Consistent marginals for a spin-(½, 2, ½, ½, ½) Heisenberg strip with five sites, one triangle and one square per cell

Each cell n ∈ ℤ has spins aₙ, bₙ, cₙ, dₙ and fₙ of lengths ½, 2, ½, ½ and ½ (ħ = 1), and

H = Σₙ [aₙ·bₙ + bₙ·cₙ + aₙ·cₙ + cₙ·dₙ + cₙ·fₙ + dₙ·aₙ₊₁ + fₙ·aₙ₊₁].

Bound the ground-state energy per cell, e, by requiring a cluster's density matrix to look translation invariant.

Gaps and percentages come from the printed, rounded numbers.

On the consecutive sites a₁, b₁, c₁, d₁, f₁, a₂, b₂ (written a₁…b₂), sharing each term equally among its copies gives

K = (1/2) (a₁·b₁ + a₂·b₂) + b₁·c₁ + a₁·c₁ + c₁·d₁ + c₁·f₁ + d₁·a₂ + f₁·a₂,

whose translates add up to H. The lowest sectors of K begin at −3.503 for total spin 3/2 (30 multiplets), −3.674 for 5/2 (31) and −3.83512 for 7/2 (26). So e ≥ −3.8352 (bounds are verified and rounded outwards). Averaged over translations, the true state has the same reduced density matrix (marginal) on a₁b₁ and a₂b₂, and minimizing ⟨K⟩ under that condition raises the bound to −3.7533. To see what matters, each row below requires one more operator to have the same mean on all its copies in the cluster. Each was picked for its gain and simplicity, from up to 13 tried at that step.

operator | copies' means in the previous optimal density matrix | e ≥ | part of the full gain so far
aₙ·bₙ | −1.50, −1.14 | −3.7533 | 100%

The multipliers of these conditions add terms that cancel between translates. Rounded, they give the certificate

K′ = 0.2 a₁·b₁ + 0.8 a₂·b₂ + b₁·c₁ + a₁·c₁ + c₁·d₁ + c₁·f₁ + d₁·a₂ + f₁·a₂.

The lowest sectors of K′ begin at −3.564 for total spin 5/2, −3.753 for 7/2 and −3.75835 for 9/2. So e ≥ −3.7584. The last row's −3.7533 uses the multipliers before rounding, in a separate certificate.

Matrix-product states of bond dimension χ give e ≤ −3.648 (χ = 2), −3.73252 (χ = 4) and −3.73270 (χ = 8 to 32). The best product state found has −2.75000, so the correlation energy is about 0.98270. The table's three lower bounds impose no condition, equal means for the terms of H, and equal marginals. The gap from the third to −3.73270 is given relative to the correlation energy.

best cluster tried of each length | states | no condition | terms of H | marginals | gap | time
a₁…a₂ | 160 | −4.168 | −4.168 | −4.168 | 44% | 0.3 s
a₁…b₂ | 800 | −3.8352 | −3.7533 | −3.7533 | 2.1% | 0.6 s
a₁…c₂ | 1600 | −3.986 | −3.7359 | −3.7359 | 0.33% | 0.9 s
a₁…d₂ | 3200 | −3.939 | −3.7358 | −3.7343 | 0.16% | 1 s
a₁…f₂ | 6400 | −3.878 | −3.7358 | −3.73297 | 0.027% | 7 s

Hence −3.73297 ≤ e ≤ −3.73270. The lower bound comes from the marginals on a₁…f₂, by a separate certificate that is not printed. On a₁…f₂, operators outside H close 91% of the gap left at −3.7358.

uncertified mean | optimum on 7 spins | on 10 | trial state
aₙ·bₙ | −1.295 | −1.298 | −1.298
bₙ·cₙ | −1.292 | −1.298 | −1.298
aₙ·cₙ | 0.171 | 0.197 | 0.197
cₙ·dₙ | −0.326 | −0.333 | −0.333
cₙ·fₙ | −0.326 | −0.333 | −0.333
dₙ·aₙ₊₁ | −0.343 | −0.333 | −0.333
fₙ·aₙ₊₁ | −0.343 | −0.333 | −0.333